Quantum Max Cut on a graph with 9 vertices and 13 edges

On 9 qubits, hᵢⱼ = (1 − SWAPᵢⱼ)/2 projects on a singlet. Bound the top eigenvalue λ of Σ hᵢⱼ over the 13 edges 1–2, 1–6, 2–3, 2–7, 3–4, 4–5, 4–8, 5–6, 5–9, 6–7, 6–9, 7–8, 8–9.

Bounds are rounded outwards (lower ones down, upper ones up). Percentages come from the printed bounds, and the share of λ that the matching achieves is rounded down.

Any state's score bounds λ from below. A maximum cut, {1,3,5,7,9} | {2,4,6,8}, misses 4–8, 5–9, and scores 11/2 as a product state. Singlets on the matching 2–7, 3–4, 5–6, 8–9 leave 1/4 on the other edges, and score 4 + 9/4 = 6.25.

From above, a star of d edges has Σh ≤ (d+1)/2, so the positive parts of 2⟨h⟩ − 1 form a fractional matching. Its dual, yᵢ + yⱼ ≥ 1 with y = 1/2 on every vertex, gives λ ≤ (13 + 4.5)/2 = 8.75.

Squares of Hermitian operators are nonnegative, and expand by h² = h and {hᵢⱼ, hᵢₖ} = (hᵢⱼ + hᵢₖ − hⱼₖ)/2.
  (2 − (h₁₂ + h₂₃ + h₂₇))² = 4 − 2(h₁₂ + h₂₃ + h₂₇) − 0.5(h₁₃ + h₁₇ + h₃₇), weight 84
  (7 − 4(h₃₄ + h₄₅) − 2h₄₈)² = 49 − 28(h₃₄ + h₄₅) − 16h₄₈ − 8h₃₅ − 4(h₃₈ + h₅₈), weight 6
  (3 − 2(h₁₆ + h₆₇))² = 9 − 6(h₁₆ + h₆₇) − 2h₁₇, weight 28
  (5 − h₄₈ − 3(h₇₈ + h₈₉))² = 25 − 6h₄₈ − 15(h₇₈ + h₈₉) − 1.5(h₄₇ + h₄₉) − 4.5h₇₉, weight 11
  (3 − 2(h₅₆ + h₅₉ + h₆₉))² = 9 − 6(h₅₆ + h₅₉ + h₆₉), weight 28
The weighted sum is ≥ 0, with constant 84×4 + 6×49 + 28×9 + 11×25 + 28×9 = 1409. Dropping non-edges, each coefficient of −h should reach 168:
  1–2: 84×2 = 168
  1–6: 28×6 = 168
  2–3: 84×2 = 168
  2–7: 84×2 = 168
  3–4: 6×28 = 168
  4–5: 6×28 = 168
  4–8: 6×16 + 11×6 = 162, short by 6
  5–6: 28×6 = 168
  5–9: 28×6 = 168
  6–7: 28×6 = 168
  6–9: 28×6 = 168
  7–8: 11×15 = 165, short by 3
  8–9: 11×15 = 165, short by 3
Since h ≤ 1, λ ≤ (1409 + 12)/168 < 8.4584.

Diagonalization certifies 7.77756 ≤ λ ≤ 7.77757. Measured from the lower end, the stars are 13% off and these squares 8.8%. At level k of a hierarchy, a semidefinite program finds the best sum of squares of degree-k polynomials in Paulis or swaps:
  Pauli level 1 (36 moments): λ ≤ 11.0901, 43% off
  swap level 1 (414 moments): λ ≤ 7.9541, 2.3% off
  Pauli level 2 (414 moments, 0.2 s): λ ≤ 7.8246, 0.60% off
  swap level 1 plus products of two edges (1304 moments, 2 s): λ ≤ 7.77757, <0.001% off

Uncertified ⟨h⟩ at swap level 1 (in brackets, the top eigenstate): 0.70 (0.71) on 1–2, 0.71 (0.67) on 1–6, 0.62 (0.58) on 2–3, 0.61 (0.62) on 2–7, 0.65 (0.58) on 3–4, 0.73 (0.76) on 4–5, 0.52 (0.54) on 4–8, 0.34 (0.34) on 5–6, 0.61 (0.53) on 5–9, 0.66 (0.71) on 6–7, 0.46 (0.46) on 6–9, 0.60 (0.48) on 7–8, 0.75 (0.80) on 8–9. The relaxation puts 12.154 on the 36 pairs within {1…9}, where a total spin ≥ 1/2 allows (9 − 1)(9 + 3)/8 = 12. That constraint alone gives 7.9224, closing 18% of the gap.

Total spin 9/2 scores 0. For each lower total spin S, the top eigenvalue, and its bound from swap level 1 with ⟨hS²⟩ = S(S+1)⟨h⟩ imposed:
  S = 7/2, irrep [8,1], dimension 9 − 1 = 8: 2.860; bound 2.864
  S = 5/2, irrep [7,2], dimension 36 − 9 = 27: 5.098; bound 5.282
  S = 3/2, irrep [6,3], dimension 84 − 36 = 48: 6.752; bound 7.003
  S = 1/2, irrep [5,4], dimension 126 − 84 = 42: 7.778; bound 7.917
Only S = 1/2 has a bound reaching λ.

By the printed squares alone, the matching achieves 6.25/8.4584 ≥ 73.8% of λ. With an integral matching the star formula would read (13 + 4)/2 = 8.5, and the squares prove that too.